Certified correlations of the spin-½ Heisenberg chain of linear tetramers

Each cell n ∈ ℤ has spins aₙ, bₙ, cₙ and dₙ of length ½ (ħ = 1), and

H = Σₙ [aₙ·bₙ + cₙ·dₙ + 0.5 bₙ·cₙ + 1.5 dₙ·aₙ₊₁].

Bound the mean of O = aₙ·cₙ, averaged over n, in every ground state, and then other correlations.

Bounds, including those on probabilities, are rounded outwards (lower ones down, upper ones up). Widths and probabilities come from the printed bounds.

The spectrum of O runs from −0.75 to 0.25. A matrix-product state of bond dimension χ = 48 has energy at most U = −1.8213 per cell. A ground state of H is a trial state for H + tΣₙO, so if that operator's energy is at least L(t), then t⟨O⟩ ≥ L(t) − U.

For t = 0.5, that operator is the sum of the translates of

K = a₂·b₂ + c₁·d₁ + 0.1 b₁·c₁ + 0.4 b₂·c₂ + 1.5 d₁·a₂ + 0.5 a₂·c₂.

The sectors of K begin at −1.801 for total spin 0, −1.788 for 1, −1.173 for 2 and 1.125 for 3. So ⟨O⟩ ≥ (−1.801 + 1.8213)/0.5 ≥ 0.040.

For t = −2, take

K = 0.1 a₁·b₁ + 0.9 a₂·b₂ + c₁·d₁ + 0.4 b₁·c₁ + 0.1 b₂·c₂ + 1.5 d₁·a₂ − 0.7 a₁·c₁ − 1.3 a₂·c₂.

The sectors of K begin at −2.2573 for total spin ½, −2.002 for 3/2, −1.439 for 5/2 and 0.5 for 7/2. So ⟨O⟩ ≤ (−2.258 + 1.8213)/(−2) ≤ 0.219.

Averaged over translations, any state's density matrix on the consecutive sites a₁, b₁, c₁, d₁, a₂, b₂, c₂, d₂, a₃, b₃, c₃ (written a₁…c₃) has equal marginals on its first and last seven spins. Minimizing the energy over all such matrices, at round values of t picked with hindsight from the optimization below, gives:

t | L(t) | ⟨O⟩
−1 | −2.006 | ≤ 0.185
−0.5 | −1.911 | ≤ 0.180
−0.2 | −1.8602 | ≤ 0.195
0.1 | −1.8188 | ≥ 0.025
0.2 | −1.8078 | ≥ 0.067
0.5 | −1.789 | ≥ 0.064

With t optimized for each side, and shown rounded, the interval closes as follows. Each row rests on separate certificates, which are not printed. Widths are fractions of the operator's spectral range.

best cluster tried of each length, by L(0) | L(0) | best t (lower, upper) | ⟨O⟩ | width | time
b₁…c₂ | −1.874 | 0.58, −4.31 | 0.043 to 0.245 | 20% | 0.05 s
a₁…c₂ | −1.854 | 0.52, −1.44 | 0.051 to 0.217 | 17% | 0.07 s
a₁…d₂ | −1.854 | 0.519, −1.43 | 0.053 to 0.216 | 16% | 0.1 s
b₁…b₃ | −1.836 | 0.359, −0.667 | 0.070 to 0.193 | 12% | 0.2 s
a₁…b₃ | −1.835 | 0.347, −0.61 | 0.072 to 0.191 | 12% | 0.5 s
a₁…c₃ | −1.8313 | 0.315, −0.51 | 0.075 to 0.179 | 10% | 2 s

Without any U, a₁…c₃ allows −0.75 to 0.25; with U = −0.99999 (χ = 1), −0.577 to 0.25; with U = −1.742 (χ = 2), −0.068 to 0.235; with U = −1.8176 (χ = 4), 0.064 to 0.185.

The same method bounds other means. The last two columns, from the density matrix that gives L(0) and from the trial state, are uncertified.

operator | spectral range | proved on a₁…c₃ | width | at L(0) | trial state
aₙ·bₙ | 1 | −0.589 to −0.404 | 19% | −0.506 | −0.539
bₙ·cₙ | 1 | −0.425 to −0.147 | 28% | −0.281 | −0.209
dₙ·aₙ₊₁ | 1 | −0.536 to −0.367 | 17% | −0.453 | −0.426
aₙ·cₙ | 1 | 0.075 to 0.179 | 10% | 0.133 | 0.111
cₙ·aₙ₊₁ | 1 | 0.191 to 0.242 | 5.1% | 0.222 | 0.226
aₙ·dₙ | 1 | −0.154 to −0.034 | 12% | −0.092 | −0.085
bₙ·aₙ₊₁ | 1 | −0.200 to −0.038 | 16% | −0.117 | −0.080
cₙ·bₙ₊₁ | 1 | −0.406 to −0.221 | 19% | −0.319 | −0.343
aₙ·aₙ₊₁ | 1 | 0.018 to 0.124 | 11% | 0.073 | 0.057

These averages over n have consequences. The spins aₙ and bₙ are entangled for at least some n, as −0.404 < −0.25, the limit for separable states, and form a singlet with mean probability 65.4 to 83.9%. The spins dₙ and aₙ₊₁ are entangled for at least some n, as −0.367 < −0.25, and form a singlet with mean probability 61.7 to 78.6%.